Delsarte–Yudin and Cohn–Woo three-point bounds for 35 axes on ℝP⁸ with the long-range repulsion −√r

N = 35 undirected axes in ℝ⁹ act as classical particles. Two at an angle θ have the distance r = sin θ. The energy E sums −√r over all 595 pairs, and E₀ is its minimum.

Bounds are rounded outwards (lower ones down, upper ones up). The percentages that pairs and triples leave or close come from the printed bounds.

With t = cos²θ, a pair has f(t) = −(1 − t)^(1/4). The zonal polynomials of ℝP⁸ are P₁ = (9t − 1)/8, P₂ = (143t² − 66t + 3)/80, P₃ = (221t³ − 195t² + 39t − 1)/64, P₄ = (969t⁴ − 1292t³ + 510t² − 60t + 1)/128, … By the addition theorem, each structure factor S_k = 1 + (2/35) Σ_pairs P_k(t) is a sum of squares. For h = Σ c_k P_k,
E = 612.5 c₀ − 17.5 h(1) + Σ_pairs (f − h) + 17.5 Σ_(k≥1) c_k S_k,
so E₀ ≥ 612.5 c₀ − 17.5 h(1) if h ≤ f and c₁, c₂, … ≥ 0.

Where should h touch f? The uniform moments are ⟨t^j⟩ = 1/9, 1/33, … If S₁ to S_m vanished, a particle's 34 partners would have Σ t^j = 35⟨t^j⟩ − 1 = 26/9, 2/33, … up to j = m. Rule m, the Gauss or Radau quadrature for these sums, puts w partners at each root t of a polynomial. As f's derivatives are nonnegative, its Hermite interpolant there is an h ≤ f. Each has c_k ≥ 0, and proves E₀ ≥ 17.5 Σ w f. The last column is the rule's own 1 + Σ w P_(m+1)(t), which no real configuration can make negative. All entries are calculated from the unrounded t and w.
m | polynomial | t (w) | f(t) | lower bound | S_(m+1)
1 | 153t − 13 | 0.085 (34) | −0.9780 | −581.9372 | 0.33
At m = 2 the rule needs w = −104 at t = 0. Rule 1 has S₃ = 1.6, S₄ = 0.69, S₅ = 1.1, S₆ = 0.98, S₇ = 0.97, and nothing negative up to k = 12, so by duality those degrees add nothing.

The tangent at t = 0.08 is, to 7 decimals,
h = −0.9793704 + 0.2661333(t − 0.08)
= −1.000661 + 0.2661333t
= −0.9710907 + 0.2365629 P₁.
Here f − h = (t − 0.08)² f⁽²⁾(ξ)/2 ≥ 0, h(1) = −0.7345278 and E₀ ≥ −581.939.

Rule 1 needs equiangular axes with Σ_z (x·z)(z·y) = (35/9) x·y. Among the 33 triangles on a pair, positive minus negative products of cosines would number (17/9)/√t = 6.4801, so 19.74 would be positive, which isn't an integer. About one particle, each of its partners would see others at azimuthal cosines 0.226 (×19.74), −0.411 (×13.26), so (from the unrounded values) their structure factors on S⁷ would start 0, 0, 0.43, 0.3, 1.7, 1.51.

For three distinct particles x, y, z let u = x·y, v = x·z, p = y·z − uv and q = (1 − u²)(1 − v²). The zonal polynomials of the azimuths about x become Q₀ = 1, Q₁ = p, Q₂ = (8p² − q)/7, Q₃ = (10p³ − 3pq)/7, Q₄ = (40p⁴ − 20p²q + q²)/21, Q₅ = (56p⁵ − 40p³q + 5pq²)/21, … Averaged over triples, for i, j of the parity of k, M_k[i, j] = 33⟨u^i v^j Q_k⟩ + ⟨u^(i+j) (1 − u²)^k⟩ is positive semidefinite, by the same addition theorem, and the Gram determinant requires q ≥ p². A semidefinite program adds this up to total degree D, and interval arithmetic verifies its bound (D = 20 lost precision and is left out).
D | moments | nearest shells t (w) with w > 0.06, uncertified | lower bound | seconds
8 | 14 | 0.08 (34) | no gain | 0.08
12 | 33 | 0.08 (34) | no gain | 0.2
16 | 63 | 0.08 (34) | no gain | 0.6

The best of 1000 numerical descents has, numerically, 6 kinds of site (16 + 8 + 4 + 4 + 2 + 1), with t from 0 to 0.149. Its verified energy gives −581.9372 ≤ E₀ ≤ −581.8589. Random positions average −576.182, so the correlation energy (the amount that the upper bound saves) is 5.677. Pairs alone leave 1.4% of the correlation energy. Triples close 0% of that at D = 8, 0% at D = 12 and 0% at D = 16, leaving 1.4%.